Closed-form bounds for a C₁₀H₁₀ hydrocarbon with one hexagon in the Hubbard model

The molecule is C₁₀H₁₀, with the SMILES C=CC=C1C=CC(=C)C=C1. Its 10 carbons, numbered in that order, have one π orbital each, and the 10 bonds are 1–2–…–8, 9–10, 4–10 and 7–9. The Hamiltonian is H = −t Σ hᵢⱼ + U Σ nᵢ↑nᵢ↓, where hᵢⱼ = Σσ (c†ᵢσ cⱼσ + h.c.) hops along a bond. Here t = 1 and U = 2.4, so energies are in units of t.

We bracket E₀, the lowest energy of this finite lattice model with 10 π electrons, from the bond graph and its spectrum. Working figures are rounded, while bounds come from interval arithmetic.

Bounds are rounded outwards (lower ones down, upper ones up), and working figures to the nearest. Gaps and percentages come from the printed bounds, and a percentage after “at least” is rounded down.

The graph is bipartite, with the five atoms 1, 3, 5, 7 and 10 on one sublattice and five on the other, so by Lieb's theorem the ground state has spin 0. Its adjacency matrix A has no zero eigenvalues, and the eigenvalues are ±x, where y = x² solves y⁵ − 10y⁴ + 33y³ − 43y² + 20y − 1 = 0. So x = 2.2027, 1.6682, 1.1440, 1 and 0.2379. Dropping the repulsion gives E₀ ≥ −2Σx ≥ −12.506.

Langer and Mattis's bound splits H − 6 by spin, into two copies of Tσ + 0.6Σsᵢ(nᵢσ − ½), where Tσ is one spin's hopping and sᵢ = 2nᵢ,−σ − 1 = ±1 is conserved. With s the diagonal matrix of those signs, each is at least −½tr√(A² + 0.36 − 0.6(As + sA)). Changing sign on one sublattice reverses only the last term, so by concavity it can be dropped:
E₀ ≥ 6 − tr√(A² + 0.36) ≈ 6 − 2(2.2830 + 1.7728 + 1.2918 + 1.1662 + 0.6454) = −8.3184, and the certified bound is E₀ ≥ −8.319.

Counting closed walks avoids the eigenvalues. From tr A² = 20, Jensen's inequality gives E₀ ≥ 6 − 10√(2 + 0.36) ≥ −9.363. The graph has 10 bonds, 12 two-bond paths, 13 three-bond paths, two three-armed stars and one 6-cycle, so tr A⁴ = 2×10 + 4×12 = 68 and tr A⁶ = 2×10 + 12×12 + 6×13 + 12×2 + 12×1 = 278. The Gauss rule with these moments of y = x² has nodes at the roots of 70y² − 355y + 234, 0.779 and 4.293, with weights 6.525 and 3.475. It can only overestimate √(y + 0.36), whose fourth derivative is negative, so E₀ ≥ −8.460, which recovers 86% of the 1.044 that Jensen lost.

For upper bounds, let the two spins fill the negative levels of −A with opposite staggered potentials ±Δ. At Δ = 0.6, with ω = √(x² + Δ²), each eigenvalue ±x contributes −x²/ω to the hopping energy and Δ/ω to the total staggered moment.

x | eigenvalues | ω | x²/ω | Δ/ω
2.2027 | 2 | 2.2830 | 2.1252 | 0.2628
1.6682 | 2 | 1.7728 | 1.5698 | 0.3384
1.1440 | 2 | 1.2918 | 1.0131 | 0.4645
1.0000 | 2 | 1.1662 | 0.8575 | 0.5145
0.2379 | 2 | 0.6454 | 0.0877 | 0.9297

The hopping energy is −11.3066, and the moment per atom is m = 0.50198. Each atom's double occupancy is (1 − mᵢ²)/4, and uneven moments only lower the total, so this spin-density wave's repulsion is at most 6(1 − m²) ≈ 4.4881, and E₀ ≤ −6.818. A self-consistent unrestricted determinant reaches −6.902, with |n↑ − n↓| = 0.76 (8), 0.68 (1), 0.55 (3), 0.44 (2), 0.42 (6, 9), 0.41 (5, 10), 0.33 (4) and 0.32 (7) on the atoms in brackets.

The free determinant Φ can also be mixed with Σ(nᵢ↑ − ½)(nᵢ↓ − ½)Φ. Φ's bond orders pᵢⱼ = (sign A)ᵢⱼ are 0.833 (1–2), 0.535 (2–3), 0.646 (3–4), 0.486 (4–5), 0.799 (5–6), 0.464 (6–7) and 0.740 (7–8) up to symmetry. Before rounding, they have Σp⁴ = 2.1379 over all pairs and Σp³ = 2.8559 over bonds. By Wick's theorem the new state has norm² v = (10 + 2×2.1379)/16 = 0.8922, and lies (12.5056 + 2×2.8559)/(4v) = 5.1046 above Φ. This two-state mixture has about −6.5056 + 2.5523 − √(2.5523² + 5.76v), and gives E₀ ≤ −7.366.

With the two-state mixture, −8.319 ≤ E₀ ≤ −7.366, a gap of 13% of that state's binding energy from separate atoms. A Lanczos vector over 63,504 determinants reaches −7.715, so at least 36% of that gap is on the upper side. Redoing the closed-form constructions at other U, with Δ retuned (to 0, the free determinant, for U ≤ 1), gives:

U | E₀ ≥ | ≤ spin-density wave | ≤ two-state mixture | gap to the best of these
0.5 | −11.363 | −11.255 | −11.298 | 0.58%
1 | −10.402 | −10.005 | −10.174 | 2.2%
2 | −8.841 | −7.617 | −8.128 | 8.8%
4 | −6.652 | −4.612 | −4.512 | 44%
8 | −4.268 | −2.446 | 2.071 | 74%
16 | −2.382 | −1.243 | 14.720 | 92%